Two electrons on a ring with a sideways force

Two electrons (ħ = m = 1) move in the continuum on a ring of circumference 4, with −2 ≤ x ≤ 2, in the potential v(x) = −0.2 cos(πx/2). They have the softened Coulomb repulsion w(r) = 1/√(r² + 0.25) along the chord r = (4/π)|sin(πΔx/4)|. E is the lowest singlet without flux. What does a flux Φ of half a quantum do?

Bounds, including those on w and one-electron levels, are rounded outwards (lower ones down, upper ones up). Gaps come from the printed numbers.

The lowest one-electron levels are:
Φ | orbital | free wavenumber | energy to first order in v | certified at least
0 | 1 | 0 | 0 + 0 | −0.017
0 | 2, 3 | ±(1/2)π | 1.234 + 0 ± 0 | 1.230, 1.247
½ | 1, 2 | ±(1/4)π | 0.308 + 0 ± 0.100 | 0.204, 0.404
Dropping w gives E ≥ −2 × 0.017 = −0.034, and w ≥ w(4/π) ≥ 0.731 raises that to 0.697.

A preliminary trial state gives E ≤ 1.06. Bazley's inequality w ≥ P[P(w + c)⁻¹P]⁻¹P − c holds for any projection P and shift c > 0. If P keeps the orbital products with energy under the cutoff 1.06 + c, all others stay at or above 1.06, and a finite matrix gives the bound. For the orbitals (1,1) alone, ⟨w⟩ ≈ 1.150 would become 1/0.8411 − 0.15 ≈ 1.039 at c = 0.15. The cutoff 1.21 keeps one singlet and gives 1.006.

Rayleigh–Ritz gives upper bounds, and gaps are relative to w's effect, 1.09.
c | cutoff | states | lower | upper | gap | time
0.15 | 1.21 | 1 | 1.00 | 1.12 | 11% | 50 ms
3 | 4.06 | 6 | 1.0571 | 1.0597 | 0.24% | 60 ms
10 | 11.06 | 15 | 1.05854 | 1.05869 | 0.014% | 70 ms
30 | 31.06 | 44 | 1.0586182 | 1.0586262 | 0.00073% | 80 ms
So 1.0586182 ≤ E ≤ 1.0586262.

The same method encloses the other states.
state | bound without w | main orbitals and weight | lower | upper | minus E
lowest triplet at Φ = 0 | 1.213 | (1,2), over 99% | 2.0766258 | 2.0766285 | [1.0179996, 1.0180103]
lowest singlet at Φ = ½ | 0.408 | (1,1), 87% | 1.6065214 | 1.6065308 | [0.5478952, 0.5479126]
lowest triplet at Φ = ½ | 0.608 | (1,2), over 99% | 1.4682663 | 1.4682688 | [0.4096401, 0.4096506]
The flux raises the ground state by between 0.4096401 and 0.4096506. The ground state is a singlet at Φ = 0 and a triplet at Φ = ½.

Other repulsions give:
w | ground state at Φ = 0 | at Φ = ½ | shift
0.1/√(r² + 0.25) | singlet [0.08235, 0.08236] | singlet [0.53762, 0.53763] | [0.45526, 0.45528]
0.25/√(r² + 0.25) | singlet [0.25160, 0.25161] | singlet [0.72691, 0.72692] | [0.47530, 0.47532]
0.5/√(r² + 0.25) | singlet [0.52761, 0.52762] | singlet [1.03245, 1.03246] | [0.50483, 0.50485]
1.5/√(r² + 0.25) | singlet [1.56523, 1.56525] | triplet [1.89369, 1.89371] | [0.32844, 0.32848]